Closed walks for free fermions on a graph of eight sites and 13 bonds

Each site has one fermion mode, and the number of particles is free. Enclose the lowest eigenvalue E₀ of
  (a) H = (−2c₁†c₂ − c₁†c₃ − 2c₂†c₃ − c₂†c₄ − c₃†c₄ − c₃†c₅ − c₃†c₆ − c₄†c₆ − c₄†c₇ − c₅†c₆ − 2c₆†c₇ − c₆†c₈ − 2c₇†c₈ + h.c.) + c₂†c₂ + 2c₃†c₃ + 2c₄†c₄ + 2c₆†c₆ + c₇†c₇
  (b) H = (−c₁†c₂ + c₁†c₃ + c₂†c₃ − c₂†c₄ + c₃†c₄ − c₃†c₅ − c₃†c₆ + c₄†c₆ − c₄†c₇ − c₅†c₆ + c₆†c₇ + c₆†c₈ − c₇†c₈ + h.c.) + c₁†c₁ + c₂†c₂ + c₃†c₃ − c₄†c₄ + c₅†c₅ + c₆†c₆ + c₇†c₇ + c₈†c₈
  (c) H = (−c₁†c₂ + c₁†c₃ − c₂†c₃ − c₂†c₄ + c₃†c₄ − c₃†c₅ − c₃†c₆ + c₄†c₆ − c₄†c₇ − c₅†c₆ − c₆†c₇ + c₆†c₈ − c₇†c₈ + h.c.)

Bounds, including intermediate ones, are rounded outwards (lower ones down, upper ones up). Percentages come from the rounded numbers as printed.

(a) Let T be the one-particle matrix. Filling its negative levels gives E₀ = (tr T − S)/2, with S = tr |T|. S is bounded through the traces of powers of T, which are sums over closed walks. Here tr T = 8. Applied to each site's unit vector, T, T² and T³ give
  site 1 (and 8, in another order): (0, −2, −1, 0, 0, 0, 0, 0), (5, 0, 2, 3, 1, 1, 0, 0), (−2, −17, −6, 3, −3, −4, −5, −1)
  site 2 (and 7): (−2, 1, −2, −1, 0, 0, 0, 0), (0, 10, −3, −1, 2, 3, 1, 0), (−17, 17, −30, −13, 0, 6, −4, −5)
  site 3 (and 6): (−1, −2, 2, −1, −1, −1, 0, 0), (2, −3, 12, −1, −1, −2, 3, 1), (−6, −30, 32, −12, −10, −21, 6, −4)
  site 4: (0, −1, −1, 2, 0, −1, −1, 0), (3, −1, −1, 8, 2, −1, −1, 3), (3, −13, −12, 20, 2, −12, −13, 3)
  site 5: (0, 0, −1, 0, 0, −1, 0, 0), (1, 2, −1, 2, 2, −1, 2, 1), (−3, 0, −10, 2, 2, −10, 0, −3)
Their squared norms add up to tr T² = 2·5 + 2·10 + 2·12 + 8 + 2 = 64, tr T⁴ = 2·40 + 2·124 + 2·173 + 90 + 20 = 784 and tr T⁶ = 2·389 + 2·1724 + 2·2697 + 1048 + 226 = 10894. By Hölder's inequality, √((tr T²)³/tr T⁴) ≤ S ≤ √(n tr T²) for n sites. That is √(64³/784) ≤ S ≤ √(8·64), or 18.2857 ≤ S ≤ 22.6275.

By the rows' sums of absolute values, every level has a size x between 0 and 8. Sum over the levels a polynomial that is nonnegative there, and whose only odd power is x:
  (x − 3)²(8 − x)(x + 14) = −x⁴ + 139x² − 726x + 1008, so S ≤ (−784 + 139·64 + 1008·8)/726 = 2696/121 ≤ 22.2810
  (x² − 5x + 5)²(x² + 10x + 30) = x⁶ − 35x⁴ + 575x² − 1250x + 750, so S ≤ (10894 − 35·784 + 575·64 + 750·8)/1250 = 21.0032
Finally, E₀ = (8 − S)/2.

Hence −6.5016 ≤ E₀ ≤ −5.1428, a gap of 15% of the upper bound's depth below the spectrum's mean (at 4). Numerically (uncertified) E₀ ≈ −6.1541, so the upper bound has 74% of the slack.

(b) Here tr T = 6. Applied to each site's unit vector, T, T² and T³ give
  site 1 (and 8): (1, −1, 1, 0, 0, 0, 0, 0), (3, −1, 1, 2, −1, −1, 0, 0), (5, −5, 7, −1, −1, 1, −3, −1)
  site 2 (and 7): (−1, 1, 1, −1, 0, 0, 0, 0), (−1, 4, 0, 1, −1, −2, 1, 0), (−5, 4, 7, −8, 1, 1, −2, −3)
  site 3 (and 6): (1, 1, 1, 1, −1, −1, 0, 0), (1, 0, 6, −2, −1, 0, −2, −1), (7, 7, 6, 10, −7, −10, 1, 1)
  site 4: (0, −1, 1, −1, 0, 1, −1, 0), (2, 1, −2, 5, −2, −2, 1, 2), (−1, −8, 10, −11, 2, 10, −8, −1)
  site 5: (0, 0, −1, 0, 1, −1, 0, 0), (−1, −1, −1, −2, 3, −1, −1, −1), (−1, 1, −7, 2, 5, −7, 1, −1)
So tr T² = 2·3 + 2·4 + 2·6 + 5 + 3 = 34, tr T⁴ = 2·17 + 2·24 + 2·47 + 47 + 19 = 242 and tr T⁶ = 2·112 + 2·169 + 2·385 + 455 + 131 = 1918. By Hölder's inequality, √(34³/242) ≤ S ≤ √(8·34), or 12.7441 ≤ S ≤ 16.4925.

Now x ≤ 6:
  (x − 2)²(6 − x)(x + 10) = −x⁴ + 72x² − 256x + 240, so S ≤ (−242 + 72·34 + 240·8)/256 = 2063/128 ≤ 16.1172
  (x² − 4x + 3)²(x² + 8x + 19) = x⁶ − 23x⁴ + 235x² − 384x + 171, so S ≤ (1918 − 23·242 + 235·34 + 171·8)/384 = 2855/192 ≤ 14.8698
Finally, E₀ = (6 − S)/2.

Hence −4.4349 ≤ E₀ ≤ −3.3720, a gap of 17% of the upper bound's depth below the spectrum's mean (at 3). Numerically E₀ ≈ −4.1004, so the upper bound has 69% of the slack.

(c) Here tr T = 0. Applied to each site's unit vector, T, T² and T³ give
  site 1 (and 8): (0, −1, 1, 0, 0, 0, 0, 0), (2, −1, 1, 2, −1, −1, 0, 0), (2, −5, 7, 1, 0, 2, −1, −1)
  site 2 (and 7): (−1, 0, −1, −1, 0, 0, 0, 0), (−1, 3, −2, −1, 1, 0, 1, 0), (−5, 4, −6, −6, 2, −1, 1, −1)
  site 3 (and 6): (1, −1, 0, 1, −1, −1, 0, 0), (1, −2, 5, 0, 1, 2, 0, −1), (7, −6, 0, 9, −7, −7, −1, 2)
  site 4: (0, −1, 1, 0, 0, 1, −1, 0), (2, −1, 0, 4, −2, 0, −1, 2), (1, −6, 9, 2, 0, 9, −6, 1)
  site 5: (0, 0, −1, 0, 0, −1, 0, 0), (−1, 1, 1, −2, 2, 1, 1, −1), (0, 2, −7, 0, −2, −7, 2, 0)
So tr T² = 2·2 + 2·3 + 2·5 + 4 + 2 = 26, tr T⁴ = 2·12 + 2·17 + 2·36 + 30 + 14 = 174 and tr T⁶ = 2·85 + 2·120 + 2·269 + 240 + 110 = 1298. By Hölder's inequality, √(26³/174) ≤ S ≤ √(8·26), or 10.0504 ≤ S ≤ 14.4223.

Now x ≤ 5:
  (2x − 3)²(5 − x)(x + 8) = −4x⁴ + 187x² − 507x + 360, so S ≤ (−4·174 + 187·26 + 360·8)/507 = 542/39 ≤ 13.8975
  (x² − 4x + 3)²(x² + 8x + 19) = x⁶ − 23x⁴ + 235x² − 384x + 171, so S ≤ (1298 − 23·174 + 235·26 + 171·8)/384 = 2387/192 ≤ 12.4323
  x(2x − 5)²(5 − x)(8x² + 80x + 225) = −32x⁶ + 1300x⁴ − 18125x² + 28125x, so S ≥ (32·1298 − 1300·174 + 18125·26)/28125 ≥ 10.1897
Finally, E₀ = −S/2.

Hence −6.2162 ≤ E₀ ≤ −5.0948, a gap of 22% of the upper bound's depth below the spectrum's mean (at 0). Numerically E₀ ≈ −5.7910, so the upper bound has 62% of the slack.